Hydrogen at the focus of a hard spheroid

Let r₁ and r₂ be the distances from z = −2 and z = 2 on the axis. An electron is kept to r₁ + r₂ < 8, with ψ = 0 on the boundary and H = −½∇² − 1/r₂, in atomic units. Enclose E, the lowest level with L_z = 1, in the 3D continuum.

Bounds are rounded outwards (lower ones down, upper ones up), as are the least and greatest ratios before they are added. Gaps come from the printed numbers.

Removing the wall gives E ≥ −1/8. The ball of radius 2 about the nucleus fits inside, so a local-energy bound in it gives E ≤ 1.577. The ball of radius 6 contains the cavity, so a local-energy bound in it gives E ≥ −0.0556.

With ξ, η = (r₁ ± r₂)/4 and ψ = (x + iy) f(ξ)g(η), 2r₁r₂(H − ε)ψ/ψ = α(ξ) + β(η), where
  αf = (1 − ξ²)f″ − 4ξf′ − (8εξ² + 4ξ)f,
  βg = (η² − 1)g″ + 4ηg′ + (8εη² − 4η)g.
For positive f and g that vanish at the wall, min α + min β ≥ 0 proves E ≥ ε, and max α + max β ≤ 0 proves E ≤ ε, since (H − ε)ψ/ψ then has one sign (Barta). Put ξ = 1 + t in f and η = 1 − 2t in g, with derivatives in t from now on. When a quotient's numerator and denominator are expanded in t^j(1 − t)^(n − j), it is a weighted mean of the ratios of their coefficients.

At ε = 0.34:
  αf = −(2t + t²)f″ − (4 + 4t)f′ − (6.72 + 9.44t + 2.72t²)f, and a finite α needs f″(1) = −(8/3)f′(1),
  f = (1 − t)(58 − 44t + 4t² + 4t³ − t⁴) = 58 − 102t + 48t² − 5t⁴ + t⁵,
  α = (18.24 − 11.84t − 9.28t² + 15.04t³ − 1.92t⁴ − 1.44t⁵ + 2.72t⁶)/(58 − 44t + 4t² + 4t³ − t⁴),
  with ratios 18.24/58 ≈ 0.3145, 97.6/304 ≈ 0.3211, 205.12/654 ≈ 0.3136, 224.32/740 ≈ 0.3031, 142.72/465 ≈ 0.3069, 52.96/154 ≈ 0.3439, 11.52/21 ≈ 0.5486.
  βg = −(t − t²)g″ − (2 − 4t)g′ − (1.28 + 2.88t − 10.88t²)g,
  g = 5 − 3t − 3t² + 2t³,
  β = (−0.4 − 4.56t + 12.88t² + 9.44t³ − 38.4t⁴ + 21.76t⁵)/(5 − 3t − 3t² + 2t³),
  with ratios −0.4/5 ≈ −0.0800, −6.56/22 ≈ −0.2982, −9.36/35 ≈ −0.2674, 16.72/25 ≈ 0.6688, −1.12/8 ≈ −0.1400, 0.72/1 ≈ 0.7200.
Since 0.303 − 0.299 > 0, E ≥ 0.34.

At ε = 0.38:
  αf = −(2t + t²)f″ − (4 + 4t)f′ − (7.04 + 10.08t + 3.04t²)f,
  f = (1 − t)(40 − 27t − 2t² + 5t³ − t⁴) = 40 − 67t + 25t² + 7t³ − 6t⁴ + t⁵,
  α = (−13.6 + 22.88t − 17.36t² − 0.96t³ + 2.72t⁴ − 5.12t⁵ + 3.04t⁶)/(40 − 27t − 2t² + 5t³ − t⁴),
  with ratios −13.6/40 ≈ −0.340, −58.72/213 ≈ −0.276, −106.96/463 ≈ −0.231, −113.6/527 ≈ −0.216, −79.52/332 ≈ −0.240, −39.2/110 ≈ −0.356, −8.4/15 ≈ −0.560.
  βg = −(t − t²)g″ − (2 − 4t)g′ − (0.96 + 4.16t − 12.16t²)g,
  g = 6 − 3t − 5t² + 2t³ + 2t⁴ − t⁵,
  β = (0.24 − 4.08t + 16.24t² − 21.6t³ + 14.96t⁴ − 23.04t⁵ + 28.48t⁶ − 12.16t⁷)/(6 − 3t − 5t² + 2t³ + 2t⁴ − t⁵),
  with ratios 0.24/6 ≈ 0.040, −2.4/39 ≈ −0.062, −3.2/103 ≈ −0.031, 6.8/142 ≈ 0.048, 17.76/110 ≈ 0.161, −1.52/48 ≈ −0.032, −0.72/11 ≈ −0.065, −0.96/1 ≈ −0.960.
Since −0.21 + 0.17 < 0, E ≤ 0.38.

Polynomials fitted to flatten α and β do better, and are checked exactly. Numerical solutions guide the fits and each ε. The ranges are taken at ε ≈ E, and gaps are relative to the rise 0.484 above the free level.
degree | range of α | range of β | lower | upper | relative gap | seconds
2 | 9.1 | 1.3 | 0.22 | 1.09 | 1.8 | 0.1
3 | 0.50 | 0.18 | 0.338 | 0.412 | 0.15 | 0.2
4 | 0.15 | 0.037 | 0.352 | 0.369 | 0.035 | 0.1
6 | 6.6e-4 | 4.8e-4 | 0.359101 | 0.359192 | 1.9e-4 | 0.1
8 | 1.8e-6 | 3.1e-6 | 0.35914602 | 0.35914641 | 8.1e-7 | 0.2
11 | 8.1e-11 | 3.9e-9 | 0.35914621438 | 0.35914621471 | 6.8e-10 | 0.2
α and β approach the separation constants 0.03565 and −0.03565 (uncertified).

Scaling the wall and both foci together:
focus's z | lower | upper
1.4 | 1.02600 | 1.02601
1.8 | 0.50415 | 0.50416
2 | 0.35914 | 0.35915
2.8 | 0.07505 | 0.07506